Sharing out the kinetic energy in BeHe₂H₄¹¹⁺ as a piece of the square lattice

Nuclei 1–7, of charges 1, 1, 2, 4, 2, 1, 1, are fixed in the xy plane at (0,0), (0,1), (1,1), (2,1), (3,1), (4,1) and (4,2), in units of 0.5. An electron in ℝ³, at distances r₁, …, r₇ from them, has H = −½Δ − 1/r₁ − 1/r₂ − 2/r₃ − 4/r₄ − 2/r₅ − 1/r₆ − 1/r₇ in atomic units. How well do fragments of fewer than 7 nuclei bound its ground energy E from below?

Bounds are rounded outwards (lower ones down, upper ones up). Gaps, and the percentages of them closed, come from the printed bounds.

The point group C₂h makes the sites within {1,7}, {2,6} and {3,5} equivalent. The distances are
site | to 1 | to 2 | to 3 | to 4 | to 5 | to 6 | to 7
1 | 0 | 0.5 | 0.707 | 1.12 | 1.58 | 2.06 | 2.24
2 | 0.5 | 0 | 0.5 | 1 | 1.5 | 2 | 2.06
3 | 0.707 | 0.5 | 0 | 0.5 | 1 | 1.5 | 1.58
4 | 1.12 | 1 | 0.5 | 0 | 0.5 | 1 | 1.12

If H is an average of Hamiltonians with charges on fewer sites, E is at least the average of their ground energies, since H's ground state is a trial state for each of these fragments. If each fragment's weight is shared among its images under C₂h, it's enough to match the total charges 2 on {1,7}, 2 on {2,6}, 4 on {3,5} and 4 on {4}. Single atoms do best with charge 12 each and the weights 1/6, 1/6, 1/3 and 1/3, which gives E ≥ −72. For more sites, a search with linear programs picks weights, and charges in steps of 0.5. Beyond pairs it skips some sets of sites, favouring the most spread out. Pairs are certified in spheroidal coordinates, larger fragments by Birman–Schwinger.

With nearest-neighbour pairs:
−½Δ − 6/r₁ − 6/r₂ (sites 0.5 apart) ≥ −32.80, weight 1/3
−½Δ − 6/r₃ − 6/r₄ (sites 0.5 apart) ≥ −32.80, weight 2/3
The charges add up: (1/3)(6) = 2 on {1,7}; (1/3)(6) = 2 on {2,6}; (2/3)(6) = 4 on {3,5}; (2/3)(6) = 4 on {4}. So E ≥ −(1/3)(32.80) − (2/3)(32.80) ≥ −32.80.

With all pairs:
−½Δ − 6/r₁ − 6/r₄ (sites 1.12 apart) ≥ −23.62, weight 1/3
−½Δ − 6/r₂ − 6/r₄ (sites 1 apart) ≥ −24.44, weight 1/3
−½Δ − 6/r₃ − 6/r₅ (sites 1 apart) ≥ −24.44, weight 1/3
The charges add up: (1/3)(6) = 2 on {1,7}; (1/3)(6) = 2 on {2,6}; (1/3)(12) = 4 on {3,5}; (1/3)(6) + (1/3)(6) = 4 on {4}. So E ≥ −(1/3)(23.62) − (1/3)(24.44) − (1/3)(24.44) ≥ −24.17.

With triples:
−½Δ − 4/r₁ − 4/r₄ − 4/r₇ (sites 1.12, 2.24, 1.12 apart) ≥ −15.35, weight 1/4
−½Δ − 4/r₂ − 4/r₄ − 4/r₆ (sites 1, 2, 1 apart) ≥ −16.27, weight 1/4
−½Δ − 4/r₃ − 4/r₄ − 4/r₅ (sites 0.5, 1, 0.5 apart) ≥ −24.40, weight 1/2
The charges add up: (1/4)(8) = 2 on {1,7}; (1/4)(8) = 2 on {2,6}; (1/2)(8) = 4 on {3,5}; (1/4)(4) + (1/4)(4) + (1/2)(4) = 4 on {4}. So E ≥ −(1/4)(15.35) − (1/4)(16.27) − (1/2)(24.40) ≥ −20.11.

With quadruples:
−½Δ − 2/r₁ − 2.5/r₂ − 4/r₄ − 3.5/r₆ (sites 0.5, 1.12, 2.06, 1, 2, 1 apart) ≥ −15.98, weight 1/3
−½Δ − 2.5/r₁ − 1.5/r₃ − 4/r₄ − 4/r₇ (sites 0.707, 1.12, 2.24, 0.5, 1.58, 1.12 apart) ≥ −16.92, weight 8/39
−½Δ − 4/r₃ − 4/r₄ − 4/r₅ (sites 0.5, 1, 0.5 apart) ≥ −24.40, weight 6/13
The charges add up: (1/3)(2) + (8/39)(6.5) = 2 on {1,7}; (1/3)(6) = 2 on {2,6}; (8/39)(1.5) + (6/13)(8) = 4 on {3,5}; (1/3)(4) + (8/39)(4) + (6/13)(4) = 4 on {4}. So E ≥ −(1/3)(15.98) − (8/39)(16.92) − (6/13)(24.40) ≥ −20.06.

All 7 nuclei together, with 12 Sturmian shells each, give −19.739 ≤ E ≤ −19.647 in 2.3 s. Gaps are measured from −19.647.
fragments | site sets tried | lower | gap/(−E) | previous gap closed | added time
atoms | 4 | −72 | 266% | – | –
nearest-neighbour pairs | 3 | −32.80 | 67% | 75% | 0.1 s
all pairs | 12 | −24.17 | 23% | 66% | 0.8 s
triples | 11 | −20.11 | 2.4% | 90% | 6.4 s
quadruples | 9 | −20.06 | 2.1% | 11% | 28 s

By weight, the chosen pairs are 1.04 apart, against 1.15 over all 21 pairs. Searching again without one pair and its equivalents takes −24.17 to −26.31 for {1,4}, −26.16 for {3,5} and −26.11 for {2,4}. The pair bound lets each fragment choose its own state, with these uncertified moments:
state | ⟨−½Δ⟩ | ⟨1/r⟩ at 1,7 | ⟨1/r⟩ at 2,6 | ⟨1/r⟩ at 3,5 | ⟨1/r⟩ at 4
{1,4}, charges 6, 6 | 17.0 | 3.38 | – | – | 3.38
{2,4}, charges 6, 6 | 16.5 | – | 3.41 | – | 3.41
{3,5}, charges 6, 6 | 16.5 | – | – | 3.41 | –
all 7 | 8.9 | 0.910 | 1.03 | 2.05 | 4.14
On average they pay 16.7 of kinetic energy for 40.9 of attraction, where the real state pays 8.9 for 28.5.